Eight impenetrable particles of unequal masses

Point particles of masses 1, 6, 4, 1, 3, 3, 4 and 3 keep that order in a hard box of length 1. H = −Σ(1/mᵢ)∂ᵢ², and ψ vanishes at every contact, so this is a billiard in an 8-simplex. Bound its ground energy E, in units of π².

Bounds are rounded outwards (lower ones down, upper ones up). Percentages come from the printed bounds.

Equal masses m are free fermions with E = 204/m, and adding mass lowers E, so 34 ≤ E ≤ 204.

Let s₀, …, s₈ be the gaps. Their product φ is positive, and its local energy Hφ/φ, whose minimum is a lower bound (Barta), is 2/(s₀s₁) + 1/(3s₁s₂) + 1/(2s₂s₃) + 2/(s₃s₄) + 2/(3s₄s₅) + 2/(3s₅s₆) + 1/(2s₆s₇) + 2/(3s₇s₈). Apply AM–GM with the weights (8, 2, 3, 7, 3, 4, 3, 5)/35. The resulting monomial is least at s = (8, 10, 5, 10, 10, 7, 7, 8, 5)/70, so π²E ≥ 8×35³/(5¹⁰·7²¹·8²⁴·9³·10³⁰·12¹²·15⁵)^(1/35), or E ≥ 54.70.

Dropping the kinetic energy of every (k + 1)-th particle turns it into a wall that may stand anywhere. A block between walls costs e/length², and by Hölder the blocks together cost at least (Σ∛e)³. Unequal blocks are triangles and tetrahedra, certified by finite elements. Their e and all cube roots are rounded down.

k | frozen particles | blocks' masses and e | cost
1 | 1, 3, 5, 7 | (6) 1/6; (1) 1; (3) 1/3; (3) 1/3 | (0.550 + 1 + 0.693 + 0.693)³ ≥ 25.30
1 | 2, 4, 6, 8 | (1) 1; (4) 1/4; (3) 1/3; (4) 1/4 | (1 + 0.629 + 0.693 + 0.629)³ ≥ 25.69
2 | 1, 4, 7 | (6, 4) 1.031; (3, 3) 5/3; (3) 1/3 | (1.010 + 1.185 + 0.693)³ ≥ 24.08
2 | 2, 5, 8 | (1) 1; (4, 1) 2.812; (3, 4) 1.450 | (1 + 1.411 + 1.131)³ ≥ 44.43
2 | 3, 6 | (1, 6) 2.475; (1, 3) 3.111; (4, 3) 1.450 | (1.352 + 1.459 + 1.131)³ ≥ 61.25
3 | 1, 5 | (6, 4, 1) 5.678; (3, 4, 3) 4.304 | (1.784 + 1.626)³ ≥ 39.65
3 | 2, 6 | (1) 1; (4, 1, 3) 6.515; (4, 3) 1.450 | (1 + 1.867 + 1.131)³ ≥ 63.90
3 | 3, 7 | (1, 6) 2.475; (1, 3, 3) 7.330; (3) 1/3 | (1.352 + 1.942 + 0.693)³ ≥ 63.37
3 | 4, 8 | (1, 6, 4) 5.857; (3, 3, 4) 4.237 | (1.802 + 1.618)³ ≥ 40.00

Each particle moves in k of its k + 1 rows, so E ≥ 25.30 + 25.69 ≥ 50.99, E ≥ (24.08 + 44.43 + 61.25)/2 ≥ 64.88 and E ≥ (39.65 + 63.90 + 63.37 + 40.00)/3 ≥ 68.97. From above, try Πsᵃ, with a power a for each gap.

gap | adjacent Σ1/m | a | Σ(1/m)/(2a − 1) | mean s
s₀ | 1 | 3/2 | 1/2 | 4/34 = 0.118
s₁ | 1 + 1/6 = 7/6 | 3/2 | 7/12 | 4/34 = 0.118
s₂ | 1/6 + 1/4 = 5/12 | 5/4 | 5/18 | 3.5/34 = 0.103
s₃ | 1/4 + 1 = 5/4 | 7/4 | 1/2 | 4.5/34 = 0.132
s₄ | 1 + 1/3 = 4/3 | 7/4 | 8/15 | 4.5/34 = 0.132
s₅ | 1/3 + 1/3 = 2/3 | 5/4 | 4/9 | 3.5/34 = 0.103
s₆ | 1/3 + 1/4 = 7/12 | 5/4 | 7/18 | 3.5/34 = 0.103
s₇ | 1/4 + 1/3 = 7/12 | 5/4 | 7/18 | 3.5/34 = 0.103
s₈ | 1/3 | 1 | 1/3 | 3/34 = 0.088

With Σ(2a + 1) = 34 and the fourth column's sum, Dirichlet's integral gives π²E ≤ 33×32×(79/20)/4. A polynomial factor improves on it:

degree | terms | E ≤ | excess over 68.97 | time
0 | 1 | 105.7 | 53% | 8 ms
1 | 9 | 104.6 | 52% | 7 ms
2 | 45 | 94.93 | 38% | 10 ms
3 | 165 | 92.96 | 35% | 70 ms

So 68.97 ≤ E ≤ 92.96, where the lower bound is that of k = 3. The last trial state has the mean gaps (0.120, 0.125, 0.093, 0.132, 0.135, 0.107, 0.102, 0.101, 0.085).